Two-dimensional H in an anisotropic trap: a short moment bootstrap, with its complete proof

An electron moves in the xz plane at distance r from a charge 1 fixed at the origin, and at distance ρ from the z axis. A harmonic trap centred on the origin has frequency 4 along z and 1 across. E is the ground-state energy. In atomic units
  H = −∇²/2 + V, with V = −1/r + ρ²/2 + 8z².
A large variational calculation gives a computed E, which guides the searches but is not used in the proofs. The task is to bound E from both sides without a basis set, by a proof that can be checked by hand.

The configurations are 0 ≤ ρ ≤ r, and V = −1/r + 8r² − 15ρ²/2. The lowest state is unique and has no nodes, so it is a function of r and ρ². With Δ = ∇², off the axis,
  |∇r|² = 1, |∇ρ|² = 1, ∇r·∇ρ = ρ/r, Δr = 1/r, Δρ = 0.

Let ψ be the lowest state, ⟨X⟩ the mean of X with weight |ψ|², and g = ∇ ln ψ. For any function f, ⟨f(H − E)⟩ = 0, which after integrating by parts reads
  ⟨f|g|²/2 + f(V − E) − Δf/4⟩ = 0.
For any vector field Y, integrating by parts gives
  ⟨Y·g + div Y/2⟩ = 0,
where div(h∇v) = ∇h·∇v + hΔv. Here Y and ∇f must stay bounded near the charges, have no jumps, and grow at most like a power, so that no boundary term is left. The bootstrap keeps a few of these identities, forgets that they come from a wave function, and allows any probability distribution of the configuration and of g that satisfies them. The bound is the lowest energy of any allowed distribution. An identity that this distribution already satisfies can't improve it alone. One that it violates may not either, if other distributions tie with it. To prove a bound, add the identities with multipliers, so that f and Y become sums, and κ multiplies the virial theorem, ⟨|g|²/2 − V′/2⟩ = 0, where V′ is the derivative of V with respect to a dilation, which multiplies each term by its degree in length. Completing the square in g gives
  ⟨f(V − E) − κV′/2 − Δf/4 + div Y/2 − |Y|²/(2(f + κ))⟩ ≤ 0, provided that f ≥ 0 and f + κ ≥ 0.
So if the function in these brackets is nowhere negative with E₀ in place of E, then (E − E₀)⟨f⟩ ≥ 0, and E ≥ E₀. “Proved” means that this was verified rigorously for all configurations by Bernstein subdivision. Proved bounds are rounded outwards. Limits are for ε → 0⁺, and a vanishing probability can still add to a mean that is large there. The distributions are rounded, so they meet even the kept identities only to within about 3% of their terms.

Each round scans a list of 11 simple identities for single additions, taking each f with its matching Y. It also looks for groups, by adding all the identities up to some degree and, if they gain, dropping the least useful in turn. It sets aside additions that gain too little, are numerically doubtful, or would bring more than 6 new identities or 11 in all. Of the rest it keeps the one with the largest estimate of ln(old gap/new gap)/(n + 1), even if another has a better bound. Here n is the number of identities added, and the gap is to the computed E. Any other additions shown are picked afterwards, and only if their bounds are worse and don't nearly tie. The tests on the distributions also come afterwards, and play no part in the choice.

Start with (1) and (2):
  (1) f = 1: ⟨|g|²⟩/2 − ⟨1/r⟩ + 8⟨r²⟩ − 15⟨ρ²⟩/2 − E = 0.
  (2) Y = ∇r: ⟨∇r·g⟩ + ⟨1/r⟩/2 = 0.
With f = 1 and Y = 2.03∇r, E ≥ −1.97 is proved.
The allowed distribution with the lowest energy is about this one (computed), which no wave function has:
  probability 1 at r = 0.246, ρ = 0.246 (perpendicular to the axis), with g = −2.03∇r

Round 1. Some of the candidate identities, tested on this distribution with E = −1.97:
  (3) Y = r∇r: ⟨r∇r·g⟩ + 1 = 0.
    Here the left side is −0.50 + 1.00 ≈ 0.50.
  (4) f = r: ⟨r|g|²⟩/2 − ⟨1/r⟩/4 − 1 + 8⟨r³⟩ − 15⟨rρ²⟩/2 − E⟨r⟩ = 0.
    Here the left side is 0.51 − 1.02 − 1.00 + 0.12 − 0.11 + 0.48 ≈ −1.02.
  (5) Y = ρ∇ρ: ⟨ρ∇ρ·g⟩ + 1/2 = 0.
    Here the left side is −0.499 + 0.500 ≈ 0.001.
  (6) The virial theorem, from ⟨[H, G]⟩ = 0 for the generator G of dilations: ⟨|g|²⟩/2 − ⟨1/r⟩/2 − 8⟨r²⟩ + 15⟨ρ²⟩/2 = 0.
    Here the left side is 2.06 − 2.03 − 0.48 + 0.45 ≈ 0.00.
Adding identities to those kept so far would give (computed):
  (3): E ≥ −1.88
  (3) and (4): E ≥ −1.88
  (3) and (5): E ≥ −1.38
  (6): no gain (meaning under about 1% of what is left to gain)
  (5): no gain
Keep (3) and (5). The optimum is near f = 1 and Y = (2 + 1.68r)∇r − 1.26ρ∇ρ.
The search goes on, and adds identities in two more rounds. A short proof is then sought for each round in turn, from the last back, and this is the latest round that gives one. The best bound proved along the way, by Bernstein subdivision, is E ≥ −1.0946, with f = 1 + 0.506r + 0.1r² − 0.1ρ², Y = (2.42395 + 2.428r + 3.15r² − 0.6ρ²)∇r + (−0.9332ρ − 2.284rρ)∇ρ and κ = 0.17.

For a short proof, settle for E₀ = −1.4. Try larger and larger scales for the multipliers, rounding them to whole numbers one at a time and optimizing the rest again. The shortest proof found has f = 5 and Y = (10 + 8r)∇r − 6ρ∇ρ. Then
  Δf = 0
  div Y = 10/r + 10
  |Y|² = (10 + 8r)² − 12ρ²(10 + 8r)/r + 36ρ²
  U = f(V − E₀) − Δf/4 + div Y/2 = 12 + 40r² − 37.5ρ²
No term of f is negative, so it remains to show that 2fU ≥ |Y|². Multiply by D = r, which is positive:
  2DU = 24r + 80r³ − 75rρ²
  D|Y|² = 100r + 160r² − 120ρ² + 64r³ − 60rρ²
  N = D(2fU − |Y|²) = 20r − 160r² + 120ρ² + 336r³ − 315rρ²
Put ρ = rv, with r ≥ 0 and 0 ≤ v ≤ 1. Then
  N = rN₁
  N₁ = 20 − 160r + 336r² + 120rv² − 315r²v²
    Its terms come closest to cancelling near r = 0.99, v² = 1, so try simple squares, including some that are small there, and choose among them by linear programming:
    = 20(1 − 4r)²(1 − v²) + 20v²(1 − r)² + 15r²(1 − v²) + r²
In the final forms, every term is a product of squares and of factors that are nonnegative in the allowed ranges, so N ≥ 0 everywhere, and E ≥ −1.4.

For an upper bound, try ψ = P exp(−S), with S = αr and P a polynomial. With the parameters optimized (computed), a constant polynomial gives −0.881.
For one more term in it, eight candidates are tried. The best, and a few of those that do clearly worse, would give:
  r² − ρ²: −1.022
  r⁴: −0.921
  r³: −0.948
Keep r² − ρ².
The other seven are tried for the next term, and are listed in the same way:
  rρ²: −1.022
  r: −1.077
  r²: −1.022
  ρ²: −1.022
Keep r.

Take S = 10r/3 and P = 3 − 4(r² − ρ²) + 5r. By the variational principle E ≤ ⟨WP² + |∇P|²/2⟩/⟨P²⟩, where ⟨X⟩ is now the mean of X with weight exp(−2S). Here
  W = V + ΔS/2 − |∇S|²/2 = 2/(3r) − 50/9 + 8r² − 15ρ²/2
  P² = 9 + 30r + r² + 24ρ² − 40r³ + 40rρ² + 16r⁴ − 32r²ρ² + 16ρ⁴
  |∇P|²/2 = 25/2 − 40r + 40ρ²/r + 32r² − 32ρ²
Averaged over directions, ρ² → r²/2, ρ⁴ → 3r⁴/8 and ρ⁶ → 5r⁶/16. The radial integral has the weight r, with r from 0 to ∞. Every integrand is then a polynomial times an exponential, and ∫rⁿ exp(−kr) = n!/kⁿ⁺¹.
With the exact means, ⟨P²⟩ ≈ 18.500 and ⟨WP² + |∇P|²/2⟩ ≈ −19.883, which proves E ≤ −1.074.

Together, −1.4 ≤ E ≤ −1.074, a window of 0.326.